Shifting the density of four strictly correlated dipoles on 9 sites of a triangular lattice

A finite lattice model has four dipoles, at most one per site. Along two unit vectors at 60°, the sites are A (2,0), B (3,0), C (0,1), D (1,1), E (2,1), F (0,2), G (1,2), H (0,3), J (0,4):

     A B
  C D E
   F G
    H
     J

The dipolar pair energy 200/r³ is rounded to w = 200, 38, 25, 11, 7, 5, 4 at squared distances r² = 1, 3, 4, 7, 9, 12, 13. For 0 ≤ x ≤ 0.9 the mean occupations are ρ = A 0.3, B 0.5, C 0.6, D 0.3, E 0.5, F x, G 0.6, H 0.9 − x, J 0.3. A plan is a mixture of configurations (lists of occupied sites) with these means, and V(x) is the least mean repulsion of any plan.

The pair energies are
    B  C   D   E   F   G   H   J
A 200 38 200 200  25  38  11   5
B     11  38 200  11  25   7   4
C        200  25 200  38  25   7
D            200 200 200  38  11
E                 38 200  25  11
F                    200 200  25
G                        200  38
H                            200

Lower bounds. For a potential u on the sites, let c be the least of repulsion minus summed u over the 126 configurations. Averaging over a plan gives V(x) ≥ c + Σ u_i ρ_i(x), a line of slope u_F − u_H. Each u below is optimal at the stated x, and a configuration that attains c is in brackets.
1. At x = 0, u = (163, 132, 0, 202, 337, 172, 350, 314, 122) has c = 324 − 814 = −490 (ACEH) and Σuρ = 873.2 − 142x, so V ≥ 383.2 − 142x.
2. At x = 0.9, u = (230, 189, 222, 411, 397, 384, 397, 182, 0) has c = 526 − 1233 = −707 (ACEF) and Σuρ = 1020.5 + 202x, so V ≥ 313.5 + 202x.
3. Lines 1 and 2 cross at x ≈ 0.20, where u = (207, 176, 186, 388, 381, 358, 394, 192, 0) has c = 324 − 966 = −642 (ACEH) and Σuρ = 977.8 + 166x, so V ≥ 335.8 + 166x.
4. Lines 1 and 3 cross at x ≈ 0.15, where u = (41, 10, 20, 222, 215, 192, 228, 192, 0) has c = 324 − 468 = −144 (ACEH) and Σuρ = 513, so V ≥ 369.
5. Lines 2 and 3 cross at x ≈ 0.62, where u = (207, 176, 199, 388, 383, 373, 396, 194, 0) has c = 324 − 983 = −659 (ACEH) and Σuρ = 989.6 + 179x, so V ≥ 330.6 + 179x.
6. Lines 2 and 5 cross at x ≈ 0.74, where u = (220, 180, 212, 401, 388, 374, 397, 182, 0) has c = 539 − 1217 = −678 (ACEG) and Σuρ = 999.5 + 192x, so V ≥ 321.5 + 192x.

Upper bounds. At both ends, and wherever the highest line changes, a plan attains it:
x = 0: 0.4 BCGH + 0.2 ACEH + 0.2 DEHJ + 0.1 AEGH + 0.1 BDGJ costs 0.4·306 + 0.2·324 + 0.2·485 + 0.1·674 + 0.1·316 = 383.2.
Lines 1 and 4, x = 14.2/142 = 0.1: 0.3 BCGH + 0.2 ACEH + 0.2 BDGH + 0.1 AEFJ + 0.1 CEGJ + 0.1 DEHJ costs 0.3·306 + 0.2·324 + 0.2·508 + 0.1·304 + 0.1·319 + 0.1·485 = 369.
Lines 4 and 3, x = 33.2/166 = 0.2: 0.3 BCGH + 0.2 ACEH + 0.2 BDGH + 0.1 AEFJ + 0.1 CEGJ + 0.1 DEFJ costs 0.3·306 + 0.2·324 + 0.2·508 + 0.1·304 + 0.1·319 + 0.1·485 = 369.
Lines 3 and 5, x = 5.2/13 = 0.4: 0.3 BCGH + 0.2 ACEH + 0.2 BDFG + 0.1 AEFJ + 0.1 CEGJ + 0.1 DEFJ costs 0.3·306 + 0.2·324 + 0.2·674 + 0.1·304 + 0.1·319 + 0.1·485 = 402.2.
Lines 5 and 6, x = 9.1/13 = 0.7: 0.3 BCFG + 0.2 ACEH + 0.2 BDFG + 0.1 AEFJ + 0.1 CEGJ + 0.1 DEFJ costs 0.3·485 + 0.2·324 + 0.2·674 + 0.1·304 + 0.1·319 + 0.1·485 = 455.9.
Lines 6 and 2, x = 8/10 = 0.8: 0.4 BCFG + 0.2 DEFJ + 0.1 ACEG + 0.1 ACEH + 0.1 AEFJ + 0.1 BDFG costs 0.4·485 + 0.2·485 + 0.1·539 + 0.1·324 + 0.1·304 + 0.1·674 = 475.1.
x = 0.9: 0.4 BCFG + 0.2 DEFJ + 0.1 ACEF + 0.1 ACEG + 0.1 AEFJ + 0.1 BDFG costs 0.4·485 + 0.2·485 + 0.1·526 + 0.1·539 + 0.1·304 + 0.1·674 = 495.3.
Mixing neighbouring plans attains it in between, so V is exact throughout. Its greatest sag below its end-to-end chord is 39.11, and relative to that the largest gap was 38% with 2 lines, 20% with 3, 7.3% with 4 and 1.4% with 5.

At a kink two potentials are optimal, so their difference stops a combination of counts n from fluctuating:
x | slope | in every optimal plan
0.1 | −142 → 0 | n(CDF) = 1
0.2 | 0 → 166 | n(HJ) = 1
0.4 | 166 → 179 | 15n(F) + 13n(C) + 2n(EGH) = 17, and also n(CF) = 1
0.7 | 179 → 192 | 25n(H) + 13n(J) + 12n(FG) + 9n(B) + 8n(E) = 33, and also n(BHJ) = 1
0.8 | 192 → 202 | 10n(GHJ) + n(BE) = 11
For any bias b between 0 and 166, V(x) − bx is least at x = 0.2.